Second-order bounds on the quadrupole moment Θ_xx of 8-hydroxyquinoline

8-Hydroxyquinoline, C₉H₇NO, has the SMILES Oc1cccc2cccnc12, whose order numbers its heavy atoms. It is held planar, with these (y, z) in Å: O1 (−2.40, −1.62), C2 (−1.07, −1.39), C3 (−0.15, −2.41), C4 (1.24, −2.12), C5 (1.70, −0.82), C6 (0.78, 0.26), C7 (1.14, 1.63), C8 (0.15, 2.59), C9 (−1.20, 2.19), N10 (−1.58, 0.93), C11 (−0.62, −0.03), H on O1 (−2.81, −0.73). The other hydrogens lie on the outer bisectors, with C–H = 1.09 Å. Ĥ is the Coulomb Hamiltonian of 8 of its 12 valence π electrons (68 electrons in all are frozen) in 8 orbitals: π₃² π₄² π₅² π₆² of Hartree–Fock (RHF) in 6-31G, and the lowest 4 of the 5 virtual π combinations closest to the STO-3G space. Its rounded integrals define a finite-basis problem, not the continuum one. Energies are in Eh, with totals counted from E(RHF) = −474.019 Eh. The Fock levels are π₃ −0.467, π₄ −0.409 (29% on C7), π₅ −0.340, π₆ −0.295 (26% on C5), π₇ 0.141 (25% on C7), π₈ 0.188, π₉ 0.266 (21% each on C2 and C5) and π₁₀ 0.354 (20% on C8). Percentages are uncertified weights of orbitals on atoms and, below, of vectors in excitations i → a of the RHF determinant (only the largest are listed).

ψ is the lowest of 1764 ¹A′ states (in Cs), and A is the quadrupole moment Θ_xx, ½Σq(3x² − r²) over all charges q, about the centre of nuclear charge (in ea₀²). Operators are projected on these states. Enclose ⟨A⟩ in ψ with a width quadratic in the error of the trial states φ: configuration interaction truncated by excitation rank. A sharp floor under the second level may be used. Bounds are rounded outwards. Widths are taken from the printed bounds; other table entries, intermediate steps and diagnostics use unrounded values.

As exceptions, shares of the width and ratios quoted in the text come from the printed numbers. The bound s on the sine of φ's angle to ψ is rounded up.

The one-electron matrix of A has the rounded eigenvalues 2.05, 2.71, 5.19, 6.79, 8.43, 8.91, 9.27, 11.41, and the nuclei and frozen electrons add −59.31. Filling the unrounded ones from either end with 4 pairs gives A₋ = −25.9 ≤ A ≤ A₊ = 16.8. The second ¹A′ level (41% π₆ → π₈), rounded down, is β = 0.173. A verified Cholesky factorization of Ĥ − β plus a rank-one term proves that only ψ lies below it (this step needs the whole matrix, and is not timed below). Let E and a be the means in φ, r = (Ĥ − E)φ, σ = ‖r‖ and f = (A − a)φ. By Temple and Eckart, the sine of φ's angle to ψ is at most s = σ/√(σ² + (β − E)²).

For x ⊥ φ, subtracting [Ĥ, |x⟩⟨φ| − |φ⟩⟨x|] from A leaves ⟨A⟩ unchanged since ψ is an eigenstate (the hypervirial theorem). In φ, the mean becomes a′ = a − 2⟨r, x⟩ and the spread ρ = ‖f − Kx‖, where K is Ĥ − E projected off φ. Splitting ψ along and across φ then puts ⟨A⟩ between a′ ∓ 2sρ + s²(A∓ − a′ ∓ 2σ‖x‖), and solving Kx ≈ f removes the term linear in s.

CISDTQ5 has E = −0.0716 and σ = 0.01324, so s = 0.01324/√(0.01324² + 0.2446²) ≈ 0.0541. It has a = −6.991, ‖f‖ = 6.068 and ⟨r, f⟩ = 2.14×10⁻⁵. On f, K has mean 0.48624 and root mean square 0.49520, so the best multiple is x = (0.48624/0.49520²) f = 1.98 f, with ρ = 6.068×√(1 − (0.48624/0.49520)²) ≈ 1.15. With x minimizing ρ among m vectors f, Kf, …:
m | ms | ρ | ‖x‖ | a′ | 2sρ | lower | upper
0 | – | 6.07 | 0 | −6.991 | 0.656 | −7.8 | −6.2
1 | 9 | 1.15 | 12.0 | −6.991 | 0.124 | −7.18 | −6.79
2 | 18 | 0.569 | 12.6 | −6.989 | 0.0616 | −7.11 | −6.85
4 | 28 | 0.221 | 12.9 | −6.990 | 0.0240 | −7.08 | −6.89
8 | 40 | 0.0277 | 13.1 | −6.990 | 0.00299 | −7.05 | −6.91
16 | 56 | 0.000371 | 13.1 | −6.990 | 4.01×10⁻⁵ | −7.05 | −6.91

At m = 8 the bounds are −6.990 − 0.00299 − 0.00292×(18.91 + 0.35) and −6.990 + 0.00299 + 0.00292×(23.79 + 0.35). The two terms in ρ are then 4.3% of the width, against 82% at m = 0. The last x is 24% π₅ → π₉, 22% π₄ → π₈ and 9.5% π₆ → π₁₀, and its largest contributions to a′ − a are 7.9×10⁻⁵ (π₄² π₅² π₆² → π₇² π₈² π₁₀²), −4.6×10⁻⁵ (π₄² π₅² π₆² → π₇² π₈² π₉²) and 4.4×10⁻⁵ (π₃² π₄ π₅ π₆² → π₇² π₈ π₉ π₁₀²).

Diagonalization gives −6.9899, from which these errors are counted. Each row uses the first m within 15% of its best width (before clipping to A's range), and the last column divides its width by 0.151, the distance from RHF's −7.141 to the uncertified true −6.990 (A₋ or A₊ marks a bound no better than that):
φ | dimension | σ | s | error of a | of the last a′ | width at m = 0 | m used | lower | upper | relative width
RHF | 1 | 0.233 | 0.803 | −0.15 | −0.082 | 43 | 2 | A₋ | 16 | 280
CISD | 153 | 0.0817 | 0.323 | −0.037 | −0.0073 | 14 | 4 | −9.4 | −4.1 | 35
CISDT | 569 | 0.0754 | 0.300 | −0.021 | −0.0067 | 12 | 4 | −9.1 | −4.5 | 30
CISDTQ | 1195 | 0.0156 | 0.0639 | −0.0016 | −0.00015 | 1.8 | 8 | −7.08 | −6.88 | 1.3
CISDTQ5 | 1611 | 0.0132 | 0.0541 | −0.00070 | −0.00013 | 1.6 | 8 | −7.05 | −6.91 | 0.93
CISDTQ56 | 1747 | 0.00123 | 0.00504 | −7.7×10⁻⁶ | −8.0×10⁻⁷ | 0.14 | 16 | −6.9904 | −6.9892 | 0.0079

From CISD to CISDTQ56, s falls 64-fold, the plain width 100-fold and the corrected one 4400-fold. The RHF value, −7.141005, is first excluded by CISDTQ, and CISDTQ56 proves that correlation in this space raises ⟨A⟩ by 0.1506 to 0.1519 ea₀². ⟨A⟩ is negative, as CISD is the first to prove. Of the uncertified shift, 0.151, changes of occupation (chiefly π₅ −0.058, π₆ −0.075, π₇ +0.079, π₈ +0.058 and π₉ +0.044) supply 0.100. The other 0.051 is off-diagonal, A_pq times the density matrix, with its largest terms from π₃–π₇ (2×1.64×0.0158 ≈ 0.052), π₆–π₁₀ (2×1.85×(−0.00836) ≈ −0.031) and π₄–π₈ (2×2.58×(−0.00500) ≈ −0.026).